3-state Potts model on the breathing pyrochlore lattice, with J₁, J₂, J₃ and J₄′

The infinite breathing pyrochlore lattice has sites (0,0,0), (2,2,0), (2,0,2), (0,2,2), repeated with periods (5,5,0), (5,0,5) and (0,5,5), with metric R² = x² + y² + z². Each site has one of 3 colours s, and H = Σ J δ(sᵢ, sⱼ), counting each pair once, with couplings labelled by symmetry class.

class | R² | example | pairs per site
1 | 8 | (0,0,0) to (2,2,0) | 3/2
2 | 18 | (−3,−3,0) to (0,0,0) | 3/2
3 | 38 | (0,0,0) to (5,−3,2) | 6
4′ | 50 | (0,0,0) to (5,5,0) | 3

Bound the ground-state energy per site, E₀, for (J₁, J₂, J₃, J₄′) = (10, 4, −3, −2), (−6, 2, 1, −1), (8, −4, 4, 1) and (8, 5, 3, 1).

With spatial averages P = ⟨δ(sᵢ, sⱼ)⟩, the energy per site is E = (3/2)J₁P₁ + (3/2)J₂P₂ + 6J₃P₃ + 3J₄′P₄′. An inequality that holds in every state of a small cluster can be averaged over all the cluster's symmetry images. That makes it a linear constraint on these moments in any configuration, periodic or not. Below, a, b, c, … are the values on a cluster's sites, in order, and brackets give the classes of their pairs. Each step adds a constraint that the last optimum violates, and minimizes E again. The steps were picked from a wider search, with the final certificate known.

For (10, 4, −3, −2), E = 15P₁ + 6P₂ − 18P₃ − 6P₄′. Term by term, E ≥ −24 at the moments (P₁, P₂, P₃, P₄′) = (0, 0, 1, 1).
On the triangle a (−5,2,−3), b (−3,−3,0), c (0,0,0) [bc in class 2; ab, ac in 3], weights −1, 1, 1 give ⟨Σ N²⟩ = 3 + 2P₂ − 4P₃ ≥ 1, or L₁ = 1 + P₂ − 2P₃ ≥ 0. Here N is the total weight of the sites of one colour, and 3 integers with a given sum have the least Σ N² when as equal as possible. It was −1 at the last optimum; now linear programming gives E ≥ −18 at (0, 1, 1, 1).
On the triangle a (0,0,0), b (5,5,0), c (2,0,2) [ac in 1; bc in 3; ab in 4′], weights 1, −1, 1 give ⟨Σ N²⟩ = 3 + 2P₁ − 2P₃ − 2P₄′ ≥ 1, or L₂ = 1 + P₁ − P₃ − P₄′ ≥ 0. It was −1; now E ≥ −12 at (0, 0, 1/2, 1/2).
On the tetrahedron a (0,0,0), b (5,5,0), c (2,0,2), d (0,2,2) [ac, ad, cd in 1; bc, bd in 3; ab in 4′], weights 1, −1, 1, 1 give ⟨Σ N²⟩ = 4 + 6P₁ − 4P₃ − 2P₄′ ≥ 1+1, or L₃ = 1 + 3P₁ − 2P₃ − P₄′ ≥ 0. It was −1/2; now E ≥ −39/4 at (1/4, 0, 1/2, 3/4).
On the tetrahedron a (0,−3,−3), b (−3,0,−3), c (−5,−5,0), d (0,0,0) [ab, ad, bd in 2; ac, bc in 3; cd in 4′], weights 1, 1, −1, 1 give ⟨Σ N²⟩ = 4 + 6P₂ − 4P₃ − 2P₄′ ≥ 1+1, or L₄ = 1 + 3P₂ − 2P₃ − P₄′ ≥ 0. It was −3/4; now E ≥ −9 at (0, 0, 1/2, 0).
On the regular tetrahedron a (0,0,0), b (2,2,0), c (2,0,2), d (0,2,2) [all pairs in class 1], unit weights give ⟨Σ N²⟩ = 4 + 12P₁ ≥ 4+1+1, or L₅ = −1 + 6P₁ ≥ 0. It was −1, but (1/6, 1/6, 7/12, 1/3) still reaches −9.
On a (5,2,−3), b (0,0,0), c (5,5,0), d (2,0,2), e (0,2,2) [bd, be, de in 1; ac in 2; ab, ad, cd, ce in 3; ae, bc in 4′], weights −1, 1, −1, 1, 1 give ⟨Σ N²⟩ = 5 + 6P₁ + 2P₂ − 8P₃ − 4P₄′ ≥ 1, or L₆ = 2 + 3P₁ + P₂ − 4P₃ − 2P₄′ ≥ 0. It was −1/3; now E ≥ −8 at (1/6, 1/10, 11/20, 1/5).
The certificate is E + 8 = 3L₁ + L₅ + 3L₆, in which no term is negative. From above, a search of periodic cells suggests colour 1 at (5,2,−3), (0,0,0), (−3,5,2), (2,−3,5); colour 2 at (2,5,−3), (−3,−3,0), (0,2,2), (5,0,5); otherwise colour 3, with periods (10,0,0), (0,10,0), (0,0,10) (16-site cell). Per cell 4 of 24, 4 of 24, 56 of 96 and 8 of 48 pairs are alike, and the moments are (1/6, 1/6, 7/12, 1/6), so E₀ = −8.
Relative to the ordering energy (a uniformly random configuration’s energy minus this one’s), −1 + 8 = 7, the gap went 229%, 143%, 57%, 25%, 14%, 14%, 0, and dropping one constraint reopens it to 8.6% (L₁), 14% (L₅) or 14% (L₆). The simpler choice of colour 1 where x − y ≡ 3 mod 5; colour 2 for 2; otherwise colour 3 (4-site cell) has moments (1/6, 1/6, 1/6, 1), so the certificate's nonzero term is L₁ = 5/6, and it lies 3·(5/6) = 5/2 above the lower bound.

For (−6, 2, 1, −1), E = −9P₁ + 3P₂ + 6P₃ − 3P₄′. With L₁ to L₆, E ≥ −12 at (1, 0, 0, 1).
On the sites of L₂, weights −1, 1, 1 give ⟨Σ N²⟩ = 3 − 2P₁ + 2P₃ − 2P₄′ ≥ 1, or L₇ = 1 − P₁ + P₃ − P₄′ ≥ 0. It was −1; now E ≥ −9 at (1, 0, 0, 0).
On the regular tetrahedron a (0,−3,−3), b (−3,0,−3), c (−3,−3,0), d (0,0,0) [all pairs in class 2], unit weights give ⟨Σ N²⟩ = 4 + 12P₂ ≥ 4+1+1, or L₈ = −1 + 6P₂ ≥ 0. It was −1; now E ≥ −17/2 at (1, 1/6, 0, 0).
On (−3,−3,0), (0,0,0), (2,2,0) [bc in 1; ab in 2; ac in 4′], weights 1, −1, 1 give ⟨Σ N²⟩ = 3 − 2P₁ − 2P₂ + 2P₄′ ≥ 1, or L₉ = 1 − P₁ − P₂ + P₄′ ≥ 0. It was −1/6; now E ≥ −8 at (1, 1/6, 1/6, 1/6).
The certificate is E + 8 = 6L₇ + L₈ + 3L₉. Take colour 1 where x − z ≡ 0, 2, 13 mod 15; colour 2 for 3, 5, 7; otherwise colour 3 (12-site cell). Per cell 18 of 18, 3 of 18, 12 of 72 and 6 of 36 pairs are alike, which matches the optimum, so E₀ = −8.
Relative to the ordering energy, −1 + 8 = 7, the gap went 57%, 14%, 7.1%, 0, and dropping one constraint reopens it to 50% (L₇), 14% (L₈) or 7.1% (L₉). For general couplings the multipliers are 6J₃ on L₇, (J₂ + 4J₃ + 2J₄′)/4 on L₈, 6J₃ + 3J₄′ on L₉ and (−3J₁ − 24J₃ − 6J₄′)/2 on (1 − P₁). Varying J₃ alone, the proof holds for 1/2 ≤ J₃ ≤ 1.

For (8, −4, 4, 1), E = 12P₁ − 6P₂ + 24P₃ + 3P₄′. With L₁ to L₉, E ≥ −7/2 at (1/6, 1, 0, 1/6).
On the sites of L₃, unit weights give ⟨Σ N²⟩ = 4 + 6P₁ + 4P₃ + 2P₄′ ≥ 4+1+1, or L₁₀ = −1 + 3P₁ + 2P₃ + P₄′ ≥ 0. It was −1/3; now E ≥ −5/2 at (1/6, 1, 0, 1/2).
On (5,2,−3), (0,0,0), (5,5,0) [ac in 2; ab in 3; bc in 4′], weights 1, 1, −1 give ⟨Σ N²⟩ = 3 − 2P₂ + 2P₃ − 2P₄′ ≥ 1, or L₁₁ = 1 − P₂ + P₃ − P₄′ ≥ 0. It was −1/2; now E ≥ −9/7 at (2/7, 6/7, 0, 1/7).
On (−3,−3,0), (0,0,0), (2,0,2) [bc in 1; ab in 2; ac in 3], weights 1, −1, 1 give ⟨Σ N²⟩ = 3 − 2P₁ − 2P₂ + 2P₃ ≥ 1, or L₁₂ = 1 − P₁ − P₂ + P₃ ≥ 0. It was −1/7; now E ≥ −3/4 at (1/4, 3/4, 0, 1/4).
On a (−3,0,−3), b (0,0,0), c (−5,5,0), d (−8,0,2), e (0,2,2) [be in 1; ab in 2; ac, ae, cd, ce in 3; ad, bc in a further class 4, with R² = 50; bd, de in a further class 6, with R² = 68], weights 2, −1, 2, 1, 1 give ⟨Σ N²⟩ = 11 − 2P₁ − 4P₂ + 20P₃ ≥ 4+4+1, or L₁₃ = 1 − P₁ − 2P₂ + 10P₃ ≥ 0. It was −3/4; now E ≥ 0 at (1/5, 9/10, 1/10, 1/5).
On a (−3,0,−3), b (−3,−3,0), c (0,0,0), d (−5,5,0), e (−8,0,2), f (0,2,2) [cf in 1; ab, ac, bc in 2; ad, af, be, bf, de, df in 3; ae, cd in 4; bd, ce, ef in 6], weights 2, 1, −2, 1, 1, 1 give ⟨Σ N²⟩ = 12 − 4P₁ − 8P₂ + 16P₃ ≥ 4+1+1, or L₁₄ = 3 − 2P₁ − 4P₂ + 8P₃ ≥ 0. It was −1/5; now E ≥ 1/7 at (4/21, 23/28, 1/12, 11/42).
On the tetrahedron a (0,0,0), b (−5,5,0), c (−8,0,2), d (−3,2,5) [ad, bc, bd, cd in 3; ab in 4; ac in 6], unit weights give ⟨Σ N²⟩ = 4 + 8P₃ + 2P₄ + 2P₆ ≥ 4+1+1, or −1 + 4P₃ + P₄ + P₆ ≥ 0. On a (0,−3,−3), b (−3,−3,0), c (0,0,0), d (5,−3,2), e (2,0,2) [ce in 1; ab, ac, bc, de in 2; ae, be, cd in 3; ad in 4; bd in 6], weights 1, 1, −1, −1, 1 give ⟨Σ N²⟩ = 5 − 2P₁ − 4P₂ + 6P₃ − 2P₄ − 2P₆ ≥ 1, or 2 − P₁ − 2P₂ + 3P₃ − P₄ − P₆ ≥ 0. Adding these two cancels P₄ and P₆ and leaves L₁₅ = 1 − P₁ − 2P₂ + 7P₃ ≥ 0. It was −1/4; now E ≥ 1/2 at (1/6, 1, 1/6, 1/6).
The certificate is E − 1/2 = (13/14)L₅ + 3L₁₀ + (18/7)L₁₅ + (6/7)(1 − P₂). Take colour 1 where x − z ≡ 0 mod 3; colour 2 for 2; otherwise colour 3 (12-site cell). Per cell 3 of 18, 18 of 18, 12 of 72 and 6 of 36 pairs are alike, which matches the optimum, so E₀ = 1/2.
Relative to the ordering energy, 11 − 1/2 = 21/2, the gap went 38%, 29%, 17%, 12%, 4.8%, 3.4%, 0, and dropping one constraint reopens it to 9.5% (L₁₀) or 3.4% (L₁₅). Dropping just L₅ costs nothing. For general couplings the multipliers are (7J₁ + 4J₃ − 46J₄′)/28 on L₅, 3J₄′ on L₁₀, (6J₃ − 6J₄′)/7 on L₁₅ and (24J₄′ − 21J₂ − 24J₃)/14 on (1 − P₂). Varying J₃ alone, the proof holds for 1 ≤ J₃ ≤ 9/2.

For (8, 5, 3, 1), E = 12P₁ + (15/2)P₂ + 18P₃ + 3P₄′. With L₁ to L₁₅, E ≥ 19/4 at (1/6, 1/6, 0, 1/2).
On the tetrahedron a (−3,−3,0), b (0,0,0), c (2,0,2), d (0,2,2) [bc, bd, cd in 1; ab in 2; ac, ad in 3], unit weights give ⟨Σ N²⟩ = 4 + 6P₁ + 2P₂ + 4P₃ ≥ 4+1+1, or L₁₆ = −1 + 3P₁ + P₂ + 2P₃ ≥ 0. It was −1/3; now E ≥ 61/12 at (5/18, 1/6, 0, 1/6).
On the tetrahedron a (5,2,−3), b (0,0,0), c (5,5,0), d (2,0,2) [bd in 1; ac in 2; ab, ad, cd in 3; bc in 4′], unit weights give ⟨Σ N²⟩ = 4 + 2P₁ + 2P₂ + 6P₃ + 2P₄′ ≥ 4+1+1, or L₁₇ = −1 + P₁ + P₂ + 3P₃ + P₄′ ≥ 0. It was −7/18; now E ≥ 25/4 at (5/18, 1/6, 0, 5/9).
On the tetrahedron a (−3,0,−3), b (−3,−3,0), c (0,0,0), d (0,2,2) [cd in 1; ab, ac, bc in 2; ad, bd in 3], unit weights give ⟨Σ N²⟩ = 4 + 2P₁ + 6P₂ + 4P₃ ≥ 4+1+1, or L₁₈ = −1 + P₁ + 3P₂ + 2P₃ ≥ 0. It was −2/9; now E ≥ 51/8 at (1/4, 1/4, 0, 1/2).
On a (0,−3,−3), b (−3,0,−3), c (−3,−3,0), d (0,0,0), e (2,2,0), f (2,0,2), g (0,2,2) [de, df, dg, ef, eg, fg in 1; ab, ac, ad, bc, bd, cd in 2; ae, af, be, bg, cf, cg in 3; ag, bf, ce in 4′], unit weights give ⟨Σ N²⟩ = 7 + 12P₁ + 12P₂ + 12P₃ + 6P₄′ ≥ 9+4+4, or L₁₉ = −5 + 6P₁ + 6P₂ + 6P₃ + 3P₄′ ≥ 0. It was −1/2; now E ≥ 34/5 at (1/5, 2/5, 0, 7/15).
On the tetrahedron a (−5,2,−3), b (0,0,0), c (−3,5,2), d (−8,−3,5) [ab, ac, bc in 3; ad, bd, cd in a further class 8, with R² = 98], weights 1, 1, 1, −1 give ⟨Σ N²⟩ = 4 + 6P₃ − 6P₈ ≥ 1+1, or 1 + 3P₃ − 3P₈ ≥ 0. On a (5,2,−3), b (−3,−3,0), c (0,0,0), d (2,0,2), e (0,2,2) [cd, ce, de in 1; bc in 2; ac, ad, bd, be in 3; ae in 4′; ab in 8], unit weights give ⟨Σ N²⟩ = 5 + 6P₁ + 2P₂ + 8P₃ + 2P₄′ + 2P₈ ≥ 4+4+1, or −2 + 3P₁ + P₂ + 4P₃ + P₄′ + P₈ ≥ 0. Adding these two with weights 1 and 3 cancels P₈ and leaves L₂₀ = −5 + 9P₁ + 3P₂ + 15P₃ + 3P₄′ ≥ 0. It was −3/5; now E ≥ 55/8 at (1/4, 1/4, 0, 2/3).
On a cluster of 12 sites, optimized weights (not listed), checked on all 3¹² states, give L₂₁ = −22 + 44P₁ + 22P₂ + 85P₃ ≥ 0. It was −11/2; now E ≥ 4501/604 at (1/6, 349/906, 11/151, 63/151).
On a (0,−3,−3), b (−3,0,−3), c (−5,−5,0), d (−3,−3,0), e (0,0,0), f (2,2,0), g (−3,−5,2), k (−5,−3,2), l (2,0,2), m (0,2,2), with [ab] for δ(a, b), add these lines, whose means follow the arrows:
  7([cg] + [ck] + [fl] + [fm] + [gk] + [lm]) + [cd] + [dg] + [dk] + [ef] + [el] + [em] → 48P₁
  2([ab] + [ad] + [ae] + [bd] + [be] + [de]) → 12P₂
  5([dl] + [dm] + [eg] + [ek]) + 3([ac] + [af] + [ag] + [al] + [bc] + [bf] + [bk] + [bm]) → 44P₃
  5([ce] + [df]) + 3([ak] + [am] + [bg] + [bl]) → 22P₄′
Over 3¹⁰ states the least sum is 26, so L₂₂ = −13 + 24P₁ + 6P₂ + 22P₃ + 11P₄′ ≥ 0. It was −75/151; now E ≥ 3938/527 at (376/1581, 574/1581, 22/527, 201/527).
The certificate is E − 3938/527 = (1415/2108)L₁₉ + (11/62)L₂₀ + (129/1054)L₂₁ + (87/2108)L₂₂. Take colour 1 where z ≡ 0, 7 mod 15; colour 2 for 5, 12; otherwise colour 3 (12-site cell). Per cell 6 of 18, 6 of 18, 0 of 72 and 12 of 36 pairs are alike, and the moments are (1/3, 1/3, 0, 1/3), so 3938/527 ≤ E₀ ≤ 15/2. The gap, (87/2108)·(2/3) = 29/1054, comes from L₂₂ = 2/3. The search did not close it.
Relative to the ordering energy, 27/2 − 15/2 = 6, the gap went 46%, 40%, 21%, 19%, 12%, 10%, 0.80%, 0.46%, and dropping one constraint widens it to 8.6% (L₁₉), 0.90% (L₂₀), 10% (L₂₁) or 0.80% (L₂₂). The simpler choice of colour 1 where x − y ≡ 3 mod 5; colour 2 for 2; otherwise colour 3 (4-site cell) has moments (1/6, 1/6, 1/6, 1), so the certificate's nonzero terms are L₁₉ = 1, L₂₀ = 5/2, L₂₁ = 19/6 and L₂₂ = 20/3, and it lies (1415/2108)·1 + (11/62)·(5/2) + (129/1054)·(19/6) + (87/2108)·(20/3) = 3747/2108 above the lower bound.

The searches whose results were kept took 0.8 s.